How low can the lattice energy of rigid-ion BeAl₂O₄ be, over all crystal structures?

Ions are modelled as classical hard spheres with central point charges: Be²⁺ of radius 0.35 Å, Al³⁺ of radius 0.55 Å and O²⁻ of radius 1.4 Å. Two ions that don't overlap have the energy Z_i Z_j/r, with r in Å, so the unit is e²/(4πε₀ Å), about 14.4 eV. The radii only define a model, which needn't reproduce a real compound. Bound E₀, the infimum of the Ewald energy per formula unit over all periodic arrangements with the composition BeAl₂O₄, at any density and with any cell.

Bounds are rounded outwards (lower ones down, upper ones up), and the separate crystals' energies up. Gaps come from the printed bounds, as does the final percentage saved, which is rounded up.

Onsager spreads each charge over its ion's surface. By Newton's theorem no pair energy changes, and the total with the self-energies Z²/(2R) is a nonnegative field energy. So E₀ ≥ −(4/0.35 + 18/0.55 + 16/1.4)/2 ≈ −(11.4286 + 32.7273 + 11.4286)/2 ≥ −27.8. Shells of like sign may overlap, since that only lowers their repulsion. So the cations' shells can grow by δ if the anions' shrink by δ. The best δ solves 4/(0.35 + δ)² + 18/(0.55 + δ)² = 16/(1.4 − δ)², and δ = 0.52 gives E₀ ≥ −(4/0.87 + 18/1.07 + 16/0.88)/2 ≈ −(4.5977 + 16.8224 + 18.1818)/2 ≥ −19.81.

The contact distances are Be–Be 0.7, Be–Al 0.9, Be–O 1.75, Al–Al 1.1, Al–O 1.95, O–O 2.8, and the radius ratios are 0.25 and 0.39. Each structure type (or its antitype) below has its free parameters tuned within a range and is shrunk until ions touch. Only the nearest shells are listed.
type | O around Be | O around Al | touching, to 0.5% | volume (Å³) | E, at most
spinel | 4 at 1.75, 12 at 3.33 | 6 at 2.00, 8 at 3.46–3.48 | Be–O, O–O | 64.5 | −16.079
K₂NiF₄ (c/a = 2.8) | 4 at 1.98, 2 at 2.08 | 1 at 1.95, 4 at 2.49 | Al–O, O–O | 86.9 | −14.108
The first is Fd-3m (origin choice 1) with a = 8.019, Be at (0, 0, 0), Al at (5/8, 5/8, 5/8), O at (0.376, 0.376, 0.376). Separate crystals, BeO (wurtzite type, −3.7539) + Al₂O₃ (corundum type, −12.3951), give −16.149, which is lower.
The spinel type lies 3.731 above the better smearing bound. No shells overlap in it, so all of that is field energy.

More generally, replace each pair energy by a smooth h_ij(r) that is no larger beyond contact. If the matrix of Fourier transforms ĥ_ij(k) is positive semidefinite, the sum of h over all pairs and self-pairs is a sum of squares over k, so E₀ ≥ −[h_BeBe(0) + 2h_AlAl(0) + 4h_OO(0)]/2. A semidefinite program takes h_ij as a Gaussian-smoothed pair energy plus a polynomial in r² times a Gaussian, and interval arithmetic verifies it. Its dual is the relaxed optimum, a set of neighbour shells (uncertified, and counted only above 0.02 neighbours) that no crystal need have. Gaps are relative to the best lattice energy found.
method | O touching Be | O touching Al | h_BeBe(0), h_AlAl(0), h_OO(0) | lower bound | gap | seconds (per Gaussian width)
ionic radii | – | – | 11.429, 16.364, 2.857 | −27.8 | 72% | –
shifted radii | – | – | 4.5977, 8.4112, 4.5455 | −19.81 | 23% | –
degree 3 | 5.4 | 6.96 | 3.370, 6.482, 4.606 | −17.38 | 7.6% | 1.2
degree 7 | 4.11 | 6.13 | 3.2148, 6.2408, 4.4658 | −16.780 | 3.9% | 3.3
degree 15 | 4.16 | 6 | 3.236, 6.272, 4.421 | −16.732 | 3.6% | 4.4
Degree 23 gave no better verified bound. So −16.732 ≤ E₀ ≤ −16.149.

nearest shells | relaxed optimum | spinel type
Be around Be | 7.08 at 2.82, 3.15 at 3.42 | 4 at 3.47, 12 at 5.67
Al around Be | 3.22 at 3.00, 0.25 at 3.67 | 12 at 3.32, 16 at 5.21
O around Be | 4.16 at 1.75, 12 at 3.36 | 4 at 1.75, 12 at 3.33
Al around Al | 11 at 3.18, 1.9 at 3.91 | 6 at 2.84, 12 at 4.91
O around Al | 6 at 1.95, 13.9 at 3.57 | 6 at 2.00, 8 at 3.46–3.48
O around O | 12.7 at 2.80, 9.72 at 4.20 | 12 at 2.81–2.86, 6 at 3.99–4.03
Without the hard cores between like charges, the bound falls to −17.69, and the optimum has O–O pairs at 2.30.

So forming BeAl₂O₄ from the separate crystals above can save at most 3.7% of their lattice energy.